Glauber dynamics of the Ising ferromagnet on the breathing kagome lattice

Every site of the breathing kagome lattice (each site has 2 up-triangle bonds and 2 down-triangle bonds) has a spin + or −. A configuration's weight has a factor 4 per up-triangle bond with equal spins and 5/4 per down-triangle bond with equal spins. At rate 1 each site is redrawn given the rest. Bound the generator's least nonzero decay rate Δ, for all large periodic systems whose sides are multiples of 6 cells.

All bounds and ranges are rounded outwards (lower limits down, upper ones up). The percentage width comes from the printed bounds.

Dobrushin's bound. A one-site difference between two coupled copies heals at rate 1. It spreads to a neighbour no faster than its influence, the total variation by which it changes that neighbour's law. So Δ ≥ 1 − Σ influence. Throughout, outside neighbours are treated as independent, even if shared or adjacent, which only adds cases. A site's law, as one neighbour (the partner) changes, with one row for each value of its odds:
other neighbours | odds +:− without the partner | P(+) if the partner is +, − | influence (decimals rounded up)
up-triangle bond:
up-triangle +, down-triangle ++ | 25:4 | 25/26, 25/41 | 375/1066
up-triangle +, down-triangle +− | 4:1 | 16/17, 1/2 | 15/34
up-triangle +, down-triangle −− | 64:25 | 256/281, 16/41 | 0.5208
up-triangle −, down-triangle ++ | 25:64 | 25/41, 25/281 | 0.5208
up-triangle −, down-triangle +− | 1:4 | 1/2, 1/17 | 15/34
up-triangle −, down-triangle −− | 4:25 | 16/41, 1/26 | 375/1066
down-triangle bond:
up-triangle ++, down-triangle + | 20:1 | 25/26, 16/17 | 9/442
up-triangle ++, down-triangle − | 64:5 | 16/17, 256/281 | 144/4777
up-triangle +−, down-triangle + | 5:4 | 25/41, 1/2 | 9/82
up-triangle +−, down-triangle − | 4:5 | 1/2, 16/41 | 9/82
up-triangle −−, down-triangle + | 5:64 | 25/281, 1/17 | 144/4777
up-triangle −−, down-triangle − | 1:20 | 1/17, 1/26 | 9/442
With the largest influences rounded up, 1 − (2·0.5208 + 2·9/82) is about −0.26, so it fails.

Pairs. Minus the generator is a sum H of projectors hₓ = 1 − (conditional average over site x), which commute unless adjacent, so H² ≥ H + Σ{h,h′} over bonds. Also {h,h′} ≥ −c(h + h′), with c the two sites' maximal correlation given the rest. The largest distinct values:
bond | their odds without each other | joint weights | c²
up-triangle | 64:25, 64:25 | [[4096,400], [400,625]] | 0.2712
down-triangle | 5:4, 5:4 | [[25,16], [16,16]] | 144²/(41·32·41·32) = 81/6724
So the largest c on each bond equals the largest influence, and this gains nothing on Dobrushin.

Clusters. A semidefinite program shares the products in H² among the bonds and the connected sets of k sites, so that each set's Σb{h,h′} + Σah is ≥ 0 for every boundary. Then Δ ≥ 1 − Σa, summed over the sets that contain a site.
k | shapes | boundary cases | Δ ≥ (each a constant) | Δ ≥ (each a depends on the neighbours) | unknowns in the latter | seconds
2 | 2 | 42 | fails (≈ −0.26) | fails (≈ −0.088) | 24 | 0.02
3 | 3 | 206 | fails (≈ −0.078) | 0.0232 | 87 | 0.3
4 | 4 | 786 | fails (≈ −0.0024) | 0.0370 | 168 | 7
Without the positive products of non-neighbours, k = 4 gives 0.0299.

Upper bound. Δ ≤ ⟨H²⟩/⟨H⟩ for any test function. Take Σεₓuₓ, with u = 1, −1 on +, − and ε of one sign. With dₓ = hₓuₓ, the ratio is 1 + 2Σ_bonds Re(ε*ε′)⟨dd′⟩/Σ_sites |ε|²⟨d²⟩. Each average lies between its extremes over all boundary conditions of a surrounding patch:
patch | ⟨d²⟩ | ⟨dd′⟩ up-triangle | ⟨dd′⟩ down-triangle | Δ ≤
7 sites (0.01 s) | 0.26 to 0.326 | −0.14 to −0.11 | −0.0108 to −0.0083 | 0.275
10 sites (0.02 s) | 0.263 to 0.324 | −0.138 to −0.111 | −0.0108 to −0.0084 | 0.263
14 sites (0.03 s) | 0.281 to 0.306 | −0.138 to −0.118 | −0.0107 to −0.0086 | 0.173
20 sites (1 s) | 0.288 to 0.302 | −0.134 to −0.124 | −0.0104 to −0.0094 | 0.117
Per cell, the last is 1 + (−6·0.124 − 6·0.0094)/(3·0.302). So 0.0370 ≤ Δ ≤ 0.117, a width of 68% of the upper bound.